Anticommuting sets for a compass model on a square with a triangular roof

Each site has a spin ½ with Pauli matrices X, Y, Z, and a string is a product of these. Enclose the lowest eigenvalue E₀ of
  (a) H = Z₁Z₂ + Y₁Y₄ + X₁X₅ + X₂X₃ + Y₂Y₅ + X₃X₄
  (b) H = −2Y₁Y₂ − 3X₁X₄ − 2Z₁Z₅ − 3Z₂Z₃ − 2X₂X₅ − 3Y₃Y₄
  (c) H = −Y₁Y₂ − Z₁Z₄ + 2X₁X₅ − Z₂Z₃ + 2X₂X₅ + X₃X₄

Bounds are rounded outwards (lower ones down, upper ones up). Percentages come from the rounded numbers as printed.

(a) Giving each term its own lowest eigenvalue, E₀ ≥ −6. These terms anticommute:
  Z₁Z₂ with Y₁Y₄, X₁X₅, X₂X₃, Y₂Y₅
  Y₁Y₄ with X₁X₅, X₃X₄
  X₁X₅ with Y₂Y₅
  X₂X₃ with Y₂Y₅
A sum Σ aP of mutually anticommuting strings squares to Σ a², so it is at least −√(Σ a²). Splitting the terms into such groups,
  Z₁Z₂ + X₂X₃ + Y₂Y₅ ≥ −√(1 + 1 + 1) = −√3
  Y₁Y₄ + X₁X₅ ≥ −√(1 + 1) = −√2
  X₃X₄ ≥ −1
and E₀ ≥ −1 − √2 − √3 ≥ −4.1463.

Putting a = ⟨P⟩ gives Σ⟨P⟩² ≤ 1 on any such set. These inequalities can be added with weights, even where the sets overlap. The weighted sets
  2 × {Y₁Y₄, X₃X₄}
  1 × {Z₁Z₂, Y₁Y₄, X₁X₅}
  2 × {Z₁Z₂, X₂X₃, Y₂Y₅}
  1 × {Z₁Z₂, X₁X₅, Y₂Y₅}
add up to 4⟨Z₁Z₂⟩² + 3⟨Y₁Y₄⟩² + 2⟨X₁X₅⟩² + 2⟨X₂X₃⟩² + 3⟨Y₂Y₅⟩² + 2⟨X₃X₄⟩² ≤ 6. By Cauchy–Schwarz, with each squared coupling divided by its coefficient in that sum,
  ⟨H⟩² ≤ 6·(1/4 + 1/3 + 1/2 + 1/2 + 1/3 + 1/2) = 29/2,
so E₀ ≥ −√58/2 ≥ −3.8079.

For an upper bound, start from the uniform mixture with X₂X₃ = X₃X₄ = X₁X₅ = −1. With c = cos θ and s = sin θ, U = exp(iθG/2) has U†PU = cP + i·sPG if P anticommutes with G. Apply U in turn for
  G = Y₁X₃Z₄, c₁ = 15/17, s₁ = −8/17
  G = Z₂X₃Y₅, c₂ = 15/17, s₂ = −8/17
  G = Z₁Y₂X₃, c₃ = 12/13, s₃ = 5/13
Only products of the fixed strings have nonzero means in the starting state, so ⟨Z₁Z₂⟩ = −c₂s₃ = −75/221, ⟨Y₁Y₄⟩ = s₁c₃ = −96/221, ⟨X₁X₅⟩ = −c₁c₂c₃ = −2700/3757, ⟨X₂X₃⟩ = −c₂c₃ = −180/221, ⟨Y₂Y₅⟩ = s₂ = −8/17, ⟨X₃X₄⟩ = −c₁ = −15/17. This gives ⟨H⟩ = −75/221 − 96/221 − 2700/3757 − 180/221 − 8/17 − 15/17 ≤ −3.6598.

Hence −3.8079 ≤ E₀ ≤ −3.6598, a gap of 4.0% of the trial energy's depth below the spectrum's mean (at 0). Numerically (uncertified) E₀ ≈ −3.6853, so the lower bound has 83% of the slack.

(b) Term by term, E₀ ≥ −15. These terms anticommute:
  Y₁Y₂ with X₁X₄, Z₁Z₅, Z₂Z₃, X₂X₅
  X₁X₄ with Z₁Z₅, Y₃Y₄
  Z₁Z₅ with X₂X₅
  Z₂Z₃ with X₂X₅, Y₃Y₄
Grouping the terms,
  −2Y₁Y₂ − 3Z₂Z₃ − 2X₂X₅ ≥ −√(4 + 9 + 4) = −√17
  −3X₁X₄ − 3Y₃Y₄ ≥ −√(9 + 9) = −3√2
  −2Z₁Z₅ ≥ −2
and E₀ ≥ −2 − 3√2 − √17 ≥ −10.3658.

The weighted sets
  4 × {Z₂Z₃, Y₃Y₄}
  4 × {X₁X₄, Y₃Y₄}
  5 × {Y₁Y₂, Z₂Z₃, X₂X₅}
  5 × {Y₁Y₂, X₁X₄, Z₁Z₅}
  1 × {Y₁Y₂, Z₁Z₅, X₂X₅}
add up to 11⟨Y₁Y₂⟩² + 9⟨X₁X₄⟩² + 6⟨Z₁Z₅⟩² + 9⟨Z₂Z₃⟩² + 6⟨X₂X₅⟩² + 8⟨Y₃Y₄⟩² ≤ 19. By Cauchy–Schwarz,
  ⟨H⟩² ≤ 19·(4/11 + 9/9 + 4/6 + 9/9 + 4/6 + 9/8) = 24187/264,
so E₀ ≥ −9.5717.

For an upper bound, take these blocks side by side (unnormalized, with Z = 1 on ↑):
  3|↑↑⟩ + 4i|↓↑⟩ + 5|↓↓⟩ on sites 1 and 4, with ⟨Y₁⟩ = 12/25, ⟨Z₁⟩ = −16/25, ⟨Y₄⟩ = −4/5, ⟨X₁X₄⟩ = 3/5
  i|↑↑↑⟩ + 4|↑↑↓⟩ + |↑↓↑⟩ − 2i|↑↓↓⟩ + |↓↑↑⟩ + 2i|↓↑↓⟩ − i|↓↓↑⟩ + 4|↓↓↓⟩ on sites 2, 3 and 5, with ⟨Y₂⟩ = 7/11, ⟨Y₃⟩ = ⟨Z₅⟩ = −9/11, ⟨X₂X₅⟩ = ⟨Z₂Z₃⟩ = 6/11
A term's mean is the product of its parts' means in the blocks. This gives ⟨H⟩ = −2·(12/25)·(7/11) − 3·(3/5) − 2·(−16/25)·(−9/11) − 3·(6/11) − 2·(6/11) − 3·(−9/11)·(−4/5) = −2241/275 ≤ −8.1490.

Hence −9.5717 ≤ E₀ ≤ −8.1490, a gap of 17% of the trial energy's depth below the spectrum's mean (at 0). Numerically E₀ ≈ −8.7988, so the lower bound has 54% of the slack.

(c) Term by term, E₀ ≥ −8. These terms anticommute:
  Y₁Y₂ with Z₁Z₄, X₁X₅, Z₂Z₃, X₂X₅
  Z₁Z₄ with X₁X₅, X₃X₄
  Z₂Z₃ with X₂X₅, X₃X₄
Grouping the terms,
  −Y₁Y₂ − Z₂Z₃ + 2X₂X₅ ≥ −√(1 + 1 + 4) = −√6
  −Z₁Z₄ + 2X₁X₅ ≥ −√(1 + 4) = −√5
  X₃X₄ ≥ −1
and E₀ ≥ −1 − √5 − √6 ≥ −5.6856.

The weighted sets
  1 × {Z₂Z₃, X₃X₄}
  1 × {Z₁Z₄, X₃X₄}
  4 × {Y₁Y₂, Z₁Z₄, X₁X₅}
  4 × {Y₁Y₂, Z₂Z₃, X₂X₅}
add up to 8⟨Y₁Y₂⟩² + 5⟨Z₁Z₄⟩² + 4⟨X₁X₅⟩² + 5⟨Z₂Z₃⟩² + 4⟨X₂X₅⟩² + 2⟨X₃X₄⟩² ≤ 10. By Cauchy–Schwarz,
  ⟨H⟩² ≤ 10·(1/8 + 1/5 + 4/4 + 1/5 + 4/4 + 1/2) = 121/4,
so E₀ ≥ −11/2 = −5.5.

For an upper bound, start from the uniform mixture with X₃X₄ = X₁X₅ = X₂X₅ = −1. Apply U in turn for
  G = Y₁Z₄X₅, c₁ = 24/25, s₁ = −7/25
  G = Y₂Z₃X₅, c₂ = 24/25, s₂ = −7/25
  G = Z₁Y₂X₅, c₃ = 40/41, s₃ = 9/41
Then ⟨Y₁Y₂⟩ = c₁s₃ = 216/1025, ⟨Z₁Z₄⟩ = −s₁ = 7/25, ⟨X₁X₅⟩ = −c₁c₃ = −192/205, ⟨Z₂Z₃⟩ = −s₂c₃ = 56/205, ⟨X₂X₅⟩ = −c₂c₃ = −192/205, ⟨X₃X₄⟩ = −c₁c₂ = −576/625. This gives ⟨H⟩ = −216/1025 − 7/25 + 2·(−192/205) − 56/205 + 2·(−192/205) − 576/625 ≤ −5.4318.

Hence −5.5 ≤ E₀ ≤ −5.4318, a gap of 1.3% of the trial energy's depth below the spectrum's mean (at 0). Numerically E₀ ≈ −5.4641, so the lower bound has 53% of the slack.